Zero-energy scattering off a soft barrier

(a) In three dimensions H = −∇² + V (ħ²/2m = 1), with V = 24 − 12r² for r < 1 and V = 0 beyond. The regular zero-energy solution with ℓ = 1 has the radial part r(1 − a/r³) outside. Enclose a.
(b) As in (a), with V = 36 − 12r² in place of 24 − 12r².
(c) As in (a), with V = 48 − 12r² in place of 24 − 12r².

Bounds are rounded outwards (lower ones down, upper ones up). Gaps and percentages come from the rounded numbers as printed.

(a) Write that part as rf. Then f + Kf = 1, where K takes each rⁿ in Vf to ((n + 5)/3 − rⁿ⁺²)/((n + 2)(n + 5)). K is positive for the product (f, g) = (1/3)∫Vfg r⁴dr, and a = (1, (1 + K)⁻¹1). The Born terms are mₖ = (1, Kᵏ1).

m₀ = (1, 1) = 8/5 − 4/7 = 36/35. As K ≥ 0, a ≤ 36/35 < 1.0286.

K1 = 3 − 12r²/5 + 3r⁴/7, so m₁ = (1, K1) = 24/5 − 156/35 + 152/105 − 12/77 = 1888/1155. Schwinger's a ≥ 2(1, g) − (g, (1 + K)g) with constant g gives a ≥ m₀²/(m₀ + m₁) = (36/35)²/(3076/1155) = 10692/26915 > 0.3972.

m₂ = (K1, K1) = 72/5 − 108/5 + 2416/175 − 792/175 + 2376/3185 − 12/245 = 44224/15925. The same step on m₀ − a = (1, K(1 + K)⁻¹1) gives a ≤ m₀ − m₁²/(m₁ + m₂) = 36/35 − (1888/1155)²/(2318432/525525) < 0.4229.

So 0.3972 ≤ a ≤ 0.4229, a gap of 6.2% of a itself. Numerically (uncertified) a ≈ 0.41607. On the same scale the lower bound misses it by 4.5%, and the upper bounds 1.0286 and 0.4229 by 147% and 1.6%. The partial sums of the Born series Σ(−1)ᵏmₖ are 1.03, −0.606 and 2.17, and it diverges, since its terms have begun to grow.

(b) m₀ = (1, 1) = 12/5 − 4/7 = 64/35. As K ≥ 0, a ≤ 64/35 < 1.829.

K1 = 5 − 18r²/5 + 3r⁴/7, so m₁ = (1, K1) = 12 − 316/35 + 76/35 − 12/77 = 384/77. Schwinger's a ≥ 2(1, g) − (g, (1 + K)g) with constant g gives a ≥ m₀²/(m₀ + m₁) = (64/35)²/(2624/385) = 704/1435 > 0.490.

m₂ = (K1, K1) = 60 − 76 + 6824/175 − 18552/1925 + 3564/3185 − 12/245 = 2527232/175175. The same step on m₀ − a = (1, K(1 + K)⁻¹1) gives a ≤ m₀ − m₁²/(m₁ + m₂) = 64/35 − (384/77)²/(3400832/175175) < 0.548.

So 0.490 ≤ a ≤ 0.548, a gap of 11% of a itself. Numerically (uncertified) a ≈ 0.5266. On the same scale the lower bound misses it by 7.0%, and the upper bounds 1.829 and 0.548 by 247% and 4.1%. The partial sums of the Born series Σ(−1)ᵏmₖ are 1.83, −3.16 and 11.3, and it diverges, since its terms have begun to grow.

(c) m₀ = (1, 1) = 16/5 − 4/7 = 92/35. As K ≥ 0, a ≤ 92/35 < 2.629.

K1 = 7 − 24r²/5 + 3r⁴/7, so m₁ = (1, K1) = 112/5 − 524/35 + 304/105 − 12/77 = 11744/1155. Schwinger's a ≥ 2(1, g) − (g, (1 + K)g) with constant g gives a ≥ m₀²/(m₀ + m₁) = (92/35)²/(2956/231) > 0.539.

m₂ = (K1, K1) = 784/5 − 908/5 + 6112/75 − 31848/1925 + 4752/3185 − 12/245 = 874304/21021. The same step on m₀ − a = (1, K(1 + K)⁻¹1) gives a ≤ m₀ − m₁²/(m₁ + m₂) = 92/35 − (11744/1155)²/(1813408/35035) < 0.632.

So 0.539 ≤ a ≤ 0.632, a gap of 16% of a itself. Numerically (uncertified) a ≈ 0.5910. On the same scale the lower bound misses it by 8.8%, and the upper bounds 2.629 and 0.632 by 345% and 6.9%. The partial sums of the Born series Σ(−1)ᵏmₖ are 2.63, −7.54 and 34.1, and it diverges, since its terms have begun to grow.